Foreseeing from small pieces where a 2-RDM bound needs help: 8 electrons in 8 orbitals of the singlet [CH3][GeH] with its Ge–H6 bond stretched to 4.20 Å

The singlet CH₄Ge (SMILES [CH3][GeH]), with its Ge–H6 bond stretched from 1.63 to 4.20 Å. Bond lengths in Å: C–Ge 2.02; C–H4 1.09. We keep 8 electrons in 8 localized RHF/def2-SVP orbitals, and freeze the other 34. Filled in the mean field: 1 = σ(C–H4), 2 = σ(C–Ge), 3 = s(Ge), 4 = σ(Ge–H6). Empty: 5 = p(Ge), 6 = σ*(Ge–H6), 7 = σ*(C–Ge), 8 = σ*(C–H4).

H = Σ h_pq E_pq + ½ Σ (pq|rs)(E_pq E_rs − δ_qr E_ps), where E_pq = a_p†a_q + b_p†b_q, and a and b annihilate up and down electrons. Our bounds are for this finite model, defined by these rounded integrals, with h_pq = h_qp, (pq|rs) = (qp|rs) = (rs|pq) and all others zero. Repulsion integrals under 10 were replaced by their mean field. All energies are in millihartree.
h11 = −2787, h22 = −2808, h33 = −2266, h44 = −1515, h55 = −2027, h66 = −1838, h77 = −2113, h88 = −1921, h12 = −146, h13 = 3, h14 = 5, h15 = −20, h16 = 22, h17 = −59, h18 = −184, h23 = −156, h24 = −3, h27 = −165, h28 = −47, h34 = −15, h35 = 20, h36 = −35, h37 = 181, h46 = −280, h58 = 35, h67 = 36, h68 = −23, h78 = −27
(11|11) = 678, (11|22) = 390, (11|33) = 186, (11|44) = 140, (11|55) = 212, (11|66) = 183, (11|77) = 345, (11|88) = 625, (22|22) = 560, (22|33) = 285, (22|44) = 164, (22|55) = 301, (22|66) = 251, (22|77) = 452, (22|88) = 393, (33|33) = 436, (33|44) = 181, (33|55) = 363, (33|66) = 297, (33|77) = 312, (33|88) = 183, (44|44) = 350, (44|55) = 171, (44|66) = 268, (44|77) = 165, (44|88) = 138, (55|55) = 362, (55|66) = 266, (55|77) = 303, (55|88) = 208, (66|66) = 299, (66|77) = 253, (66|88) = 180, (77|77) = 412, (77|88) = 349, (88|88) = 629
(12|12) = 20, (17|17) = 14, (18|18) = 149, (23|23) = 14, (25|25) = 12, (27|27) = 109, (28|28) = 19, (34|34) = 16, (35|35) = 75, (36|36) = 54, (37|37) = 41, (46|46) = 125, (56|56) = 15, (57|57) = 19, (67|67) = 15, (78|78) = 16
(11|12) = 23, (11|14) = −10, (11|15) = 48, (11|16) = −22, (11|27) = 109, (11|28) = 23, (11|35) = −10, (11|37) = −40, (11|46) = 38, (22|12) = 21, (22|17) = 18, (22|18) = 84, (22|23) = 30, (22|27) = 83, (22|37) = −62, (22|46) = 73, (33|15) = −14, (33|17) = 11, (33|18) = 17, (33|27) = −59, (33|37) = 22, (33|46) = 97, (44|27) = −13, (44|36) = 18, (44|46) = −106, (44|67) = −12, (55|15) = −13, (55|17) = 10, (55|18) = 19, (55|23) = 12, (55|27) = −41, (55|37) = −13, (55|46) = 81, (66|18) = 15, (66|27) = −31, (66|37) = −10, (77|12) = 13, (77|17) = 13, (77|18) = 75, (77|23) = 15, (77|27) = 56, (77|37) = −34, (77|46) = 73, (88|12) = 14, (88|15) = 43, (88|16) = −20, (88|18) = −12, (88|27) = 117, (88|28) = 16, (88|37) = −40, (88|46) = 37
(12|17) = 14, (12|28) = 16, (12|78) = 13, (15|27) = 16, (17|28) = 12, (17|78) = 13, (18|27) = 45, (18|37) = −10, (18|58) = 17, (23|37) = −22, (25|35) = 12, (25|57) = −14, (26|67) = −10, (27|37) = −10, (27|46) = −15, (28|78) = 16, (34|36) = 30, (35|57) = −16, (36|67) = −12

We want to raise a lower bound on the energy E of the lowest singlet. In a large molecule, trying every condition would be too slow. Can small pieces of it, as in the method of increments, tell us which to add? The variational 2-RDM (two-electron reduced density matrix) lower bound, or bootstrap, is a semidefinite program. Its unknowns are the one- and two-body moments (expectation values), and it minimizes ⟨H⟩ under conditions that the true state meets. The moments that it finds, the minimizer, need not be those of any state. They can be taken real, and averaged over spin rotations. We start with the sum rules ⟨N⟩ = 8, ⟨E_pq N⟩ = 8⟨E_pq⟩ and ⟨S²⟩ = 0, and with ⟨O†O⟩ ≥ 0 for every O that removes two electrons (the P condition), adds two (Q) or moves one (G). At each step we try several further conditions, and keep the cheapest that gains at least three quarters as much as the best.

For orbital 1, say, n1 = E11, m1 = 2 − n1, q1 = n1 − 1, S1 is its spin, and z1, s1 and d1 project on zero, single and double occupation. A configuration lists the number of electrons in each orbital. The upper bound comes from a truncated configuration-interaction (CI) trial state, here multireference CISD (up to two electrons moved from 22211000, 22201100 or 22011200), at −11572.975. Its main configurations, with their weights rounded down, are 22211000 72.5%, 22201100 22.0%, 22011200 1.1%, 20211020 0.64%, 22111100 0.64%, 02211002 0.53%. We build several such states with the help of full CI, which is affordable here, and pick one with a small error. Full CI also guides the search, by showing how much is left to gain. Numbers are computed in floating point unless they are called proved. Proved bounds are rounded outwards. Unproved energies and gains can be off by 1 in their last digit, as we round them so that they add up. Working uses the printed numbers, an expectation value given without working uses the unrounded moments, and a 0 may be a small number rounded.

We group each empty orbital with the filled one with which it has the largest exchange integral (pq|pq), which gives {1,8}, {2,7}, {3,5} and {4,6}. A piece is a few of these groups, with the other orbitals frozen at their mean-field occupations. P, Q and G are exact for two electrons or two holes, so the error starts with pairs of groups. We compare them with the lowest singlet of each such piece that has two to four empty orbitals.
piece | filled orbitals | largest integral that excites both | gap
{1,2,7,8} | σ(C–H4) and σ(C–Ge) | (18|27) = 45 | 0.858
{1,3,5,8} | σ(C–H4) and s(Ge) | none | 0.067
{1,4,6,8} | σ(C–H4) and σ(Ge–H6) | none | 0.087
{2,3,5,7} | σ(C–Ge) and s(Ge) | (25|35) = 12 | 1.019
{2,4,6,7} | σ(C–Ge) and σ(Ge–H6) | (27|46) = −15 | 0.424
{3,4,5,6} | s(Ge) and σ(Ge–H6) | none | 2.951
If these errors simply added, the whole bound's would be 5.406.

Step 1. P, Q and G give −11588.262, which leaves a gap of 15.287. We show a few of the moments, rounded, in units of 10⁻³. We mostly pick ones that differ a lot from the trial state's, or that a test below depends on.
moment | meaning | trial state | minimizer
q5 | excess electrons in p(Ge) | −3 | −287
s5 | p(Ge) singly occupied | 996 | 692
z1 | σ(C–H4) empty | 7 | 10
m1n8 | holes in σ(C–H4) times electrons in σ*(C–H4) | 32 | 45
S1·S4 | spin correlation of σ(C–H4) and σ(Ge–H6) | 0 | 5
S1·S5 | spin correlation of σ(C–H4) and p(Ge) | 0 | −8
E64² | a pair from σ(Ge–H6) to σ*(Ge–H6) | −3 | −286
Against the trial state, the minimizer changes the terms of H that move no electrons by +11.59. Among the others, it saves most on moving a pair from σ(Ge–H6) to σ*(Ge–H6) (−35.37).

To find the numbered tests, we scan thousands of simple inequalities at the minimizer, and pick a few that it breaks, favouring short ones with a large estimated gain.

(1) An odd number of electrons in σ(C–H4), p(Ge) and σ*(C–H4) leaves a net spin. With Y = m1 − q5 − n8 and T = S1 + S5 + S8, Y + 2Tz is odd, so its square is at least 1, and averaging over rotations gives 3Y² + 4T² ≥ 3.
⟨Y²⟩ = ⟨1 + m1 + n8 + 2 z1 − s5 + 2 d8 − 2 m1q5 − 2 m1n8 + 2 q5n8⟩ = 1000 + 26 + 28 + 2(10) − 692 + 2(11) − 2(7) − 2(45) + 2(−7) = 286
⟨T²⟩ = ⟨¾ s1 + ¾ s5 + ¾ s8 + 2 S1·S5 + 2 S1·S8 + 2 S5·S8⟩ = ¾(6) + ¾(692) + ¾(7) + 2(−8) + 2(−2) + 2(−6) ≈ 497
⟨3Y² + 4T² − 3⟩ = 3(286) + 4(497) − 3000 = −154, which is impossible. The trial state gives 10.4.

(2) The spin of σ(Ge–H6) can couple to σ(C–H4) only while that holds one electron, and S1·S4 is −¾ in a singlet and ¼ in a triplet. So S1·S4 ≤ ¼ s1.
⟨¼ s1 − S1·S4⟩ = ¼(6) − 5 = −3.5, which is impossible. The trial state gives 1.7.

Erdahl's T1 condition is ⟨O†O + OO†⟩ ≥ 0 for any sum O of products of three annihilators. The three-body terms cancel. T2 is like T1, but for products of a creator followed by two annihilators. Braces limit O to some orbitals. Doublet or quartet limits O to that spin. We can ask that a few orbitals have a positive reduced density matrix, with only the electron numbers and spins that the other orbitals can complete. Its higher moments are new unknowns, shared with any other condition on those orbitals.
A condition's cost is its number of Lagrange multipliers: one for an equation or inequality, and r(r + 1)/2 for each spin block with r rows, which makes 6304 for P, Q and G. Its gain is the rise in the bound when we add it and solve again. Its gain in its piece is defined in the same way, for the piece made of its own orbitals, with the conditions kept so far that lie there.
condition | cost | gain in its piece | gain
T1 on {1,3,5,8} | 220 | 0.054 | 0.618
T1 on {1,4,6,8} | 220 | 0.017 | 0.904
T1 on {2,3,5,7} | 220 | 0.990 | 1.204
quartet T2 on {1,2,7,8} | 300 | 0.804 | 0.225
quartet T2 on {2,4,6,7} | 300 | 0.416 | 0.767
density matrix of {3,4,5,6} | 945 | 2.951 | 2.977
We keep the density matrix of {3,4,5,6}, and the gap falls to 12.310.

Step 2. The unit is now 10⁻⁴.
moment | meaning | trial state | minimizer
q5 | excess electrons in p(Ge) | −28 | −1776
s5 | p(Ge) singly occupied | 9958 | 8118
z1 | σ(C–H4) empty | 71 | 97
S1·S5 | spin correlation of σ(C–H4) and p(Ge) | −2 | −76
E64² | a pair from σ(Ge–H6) to σ*(Ge–H6) | −29 | −1610

The negative eigenvalues of the whole T1 matrix, over spin orbitals, add up to −6828 in those units, with most weight on products of the orbitals 346 (6%), 356 (5%), 247 (4%) and 257 (4%). Those of T2 add up to −26586, led by 3†27 (2%), 7†47 (2%), 7†46 (2%) and 4†27 (2%).

(3) The spin of σ(C–H4) can't pair fully with σ(C–Ge), p(Ge) and σ*(C–H4) at once. They have spin j ≤ 3/2, and its product with a spin ½ is at least −(j + 1)/2. So S1·(S2 + S5 + S8) ≥ −(5/4) s1.
⟨(5/4) s1 + S1·S2 + S1·S5 + S1·S8⟩ = (5/4)(58) + (−26) + (−76) + (−24) = −53.5, which is impossible. The trial state gives 29.9.

(4) An odd number of electrons in p(Ge) leaves a net spin. With Y = q5 and T = 2 S1 + S5, Y + 2Tz is odd, so 3Y² + 4T² ≥ 3.
⟨Y²⟩ = ⟨1 − s5⟩ = 10000 − 8118 = 1882
⟨T²⟩ = ⟨3 s1 + ¾ s5 + 4 S1·S5⟩ = 3(58) + ¾(8118) + 4(−76) = 5958.5
⟨3Y² + 4T² − 3⟩ = 3(1882) + 4(5958.5) − 30000 = −520, which is impossible. The trial state gives 581.

T2′ extends T2 by letting each of its two squares add its own single annihilators, on any of the same orbitals, to O.
condition | cost | gain in its piece | gain
T1 on {1,4,6,8} | 220 | 0.017 | 0.092
T1 on {2,3,5,7} | 220 | 0.990 | 1.307
T1 on {2,4,6,7} | 220 | 0.416 | 0.307
quartet T2 on {2,3,5,7} | 300 | 0.990 | 0.713
quartet T2 on {3,4,5,6} | 300 | 0.000 | 0.000
density matrix of {1,3,5,8} | 945 | 0.067 | 1.152
T1 on {2,3,4,5,6,7} | 2695 | 4.336 | 4.106
T2′ on {1,2,7,8} | 2928 | 0.855 | 0.599
The last addition has cut the gain of T1 on {1,4,6,8} from 0.904 to 0.092. We keep T1 on {2,3,4,5,6,7}, and the gap falls to 8.204.

Step 3.
moment | meaning | trial state | minimizer
q5 | excess electrons in p(Ge) | −28 | −1198
s5 | p(Ge) singly occupied | 9958 | 8716
S1·S4 | spin correlation of σ(C–H4) and σ(Ge–H6) | −4 | 37
S1·S5 | spin correlation of σ(C–H4) and p(Ge) | −2 | −71
E64² | a pair from σ(Ge–H6) to σ*(Ge–H6) | −29 | −1115

(5) W = S1·S5 − S1·S4 vanishes unless σ(C–H4) has an unpaired electron. If only orbital 5 has one too, W ≥ −¾, and if only 4 has, W ≥ −¼. If both have, W is 0 in the quartet and ±½√3 in the doublets. So, rounding down, W ≥ −⅞ s1.
⟨⅞ s1 + S1·S5 − S1·S4⟩ = ⅞(72) + (−71) − 37 = −45, which is impossible. The trial state gives 47.

From here on, if no candidate gains much, we also try T2′ on one or two pieces of three groups, which we pick by an estimate on the whole molecule.
condition | cost | gain in its piece | gain
T1 on {2,3,5,7} | 220 | 0.990 | 0.000
quartet T2 on {1,2,7,8} | 300 | 0.804 | 0.203
quartet T2 on {1,4,6,8} | 300 | 0.017 | 0.010
quartet T2 on {2,4,6,7} | 300 | 0.416 | 0.023
T2′ on {1,3,5,8} | 2928 | 0.067 | 0.651
T2′ on {2,3,5,7} | 2928 | 1.019 | 0.473
T2′ on {3,4,5,6} | 2928 | 0.000 | 0.000
quartet T2 on {1,2,3,5,7,8} | 4095 | 3.335 | 1.840
quartet T2 on {1,3,4,5,6,8} | 4095 | 0.725 | 0.964
We keep quartet T2 on {1,2,3,5,7,8}, and the gap falls to 6.364.

Step 4.
moment | meaning | trial state | minimizer
q5 | excess electrons in p(Ge) | −28 | −994
s5 | p(Ge) singly occupied | 9958 | 8950
S4·S5 | spin correlation of σ(Ge–H6) and p(Ge) | −5703 | −5127
E53² | a pair from s(Ge) to p(Ge) | −4 | −306
E64² | a pair from σ(Ge–H6) to σ*(Ge–H6) | −29 | −869
Against the trial state, the minimizer changes the terms of H that move no electrons by +11.41. Among the others, it saves most on moving a pair from σ(Ge–H6) to σ*(Ge–H6) (−10.51).

The negative eigenvalues of T1 add up to −2316, led by 158 (6%), 148 (6%), 138 (6%) and 128 (5%). Those of T2 add up to −9395, led by 6†18 (3%), 4†18 (2%), 5†18 (2%) and 1†15 (2%).

condition | cost | gain in its piece | gain
quartet T2 on {1,2,7,8} | 300 | 0.804 | 0.000
quartet T2 on {2,3,5,7} | 300 | 0.990 | 0.000
quartet T2 on {3,4,5,6} | 300 | 0.000 | 0.000
density matrix of {1,3,5,8} | 945 | 0.067 | 0.461
density matrix of {2,4,6,7} | 945 | 0.424 | 0.183
T2′ on {1,4,6,8} | 2928 | 0.083 | 0.058
quartet T2 on {1,2,4,6,7,8} | 4095 | 1.610 | 0.193
quartet T2 on {1,3,4,5,6,8} | 4095 | 0.725 | 0.479
T2′ on {1,2,3,5,7,8} | 30201 | 0.754 | 2.329
T2′ on {2,3,4,5,6,7} | 30201 | 1.465 | 1.819
We keep T2′ on {1,2,3,5,7,8}, and the gap falls to 4.035.

Step 5.
moment | meaning | trial state | minimizer
q5 | excess electrons in p(Ge) | −28 | −796
s5 | p(Ge) singly occupied | 9958 | 9162
q5n6 | excess electrons in p(Ge) times electrons in σ*(Ge–H6) | −10 | −523
E53² | a pair from s(Ge) to p(Ge) | −4 | −242
E64² | a pair from σ(Ge–H6) to σ*(Ge–H6) | −29 | −721

condition | cost | gain in its piece | gain
T1 on {1,2,7,8} | 220 | 0.804 | 0.000
T1 on {1,3,5,8} | 220 | 0.054 | 0.000
T1 on {1,4,6,8} | 220 | 0.017 | 0.014
T1 on {2,4,6,7} | 220 | 0.416 | 0.000
quartet T2 on {2,3,5,7} | 300 | 0.990 | 0.000
quartet T2 on {1,3,4,5,6,8} | 4095 | 0.725 | 0.116
quartet T2 on {2,3,4,5,6,7} | 4095 | 0.648 | 0.255
T2′ on {1,2,4,6,7,8} | 30201 | 1.936 | 0.250
T2′ on {2,3,4,5,6,7} | 30201 | 1.465 | 1.074
We keep T2′ on {2,3,4,5,6,7}, and the gap falls to 2.961.

At three of the five steps, a condition with the largest gain in its piece also gained most in the whole. These five additions cost 68137. Leaving out each addition in turn would lose 0.000, 0.036, 0.000, 1.584 and 1.074. So quartet T2 on {1,2,3,5,7,8}, for one, could now be dropped. For comparison, P, Q and G would leave 4.767 with all of T1 at a cost of 15792, or 1.473 with all of T2′ at a cost of 164856.

For the conditions that we kept, the Lagrange multipliers write H as a constant plus terms with nonnegative expectation values (a sum-of-squares certificate, too long to print). Rounding them and the trial state, checking in exact arithmetic and rounding the result outwards proves −11575.936 ≤ E ≤ −11572.974.
Evaluating the certificate in the trial state shows where the remaining gap is, rounded so as to add up: 0.160 in P, 0.234 in Q, 1.001 in G, 0.087 in T1 on {2,3,4,5,6,7}, 0.010 in quartet T2 on {1,2,3,5,7,8}, 0.832 in T2′ on {1,2,3,5,7,8} and 0.637 in T2′ on {2,3,4,5,6,7}. The other condition has under 0.001. Full CI gives −11574.049, so 1.074 of the gap is the trial state's own error.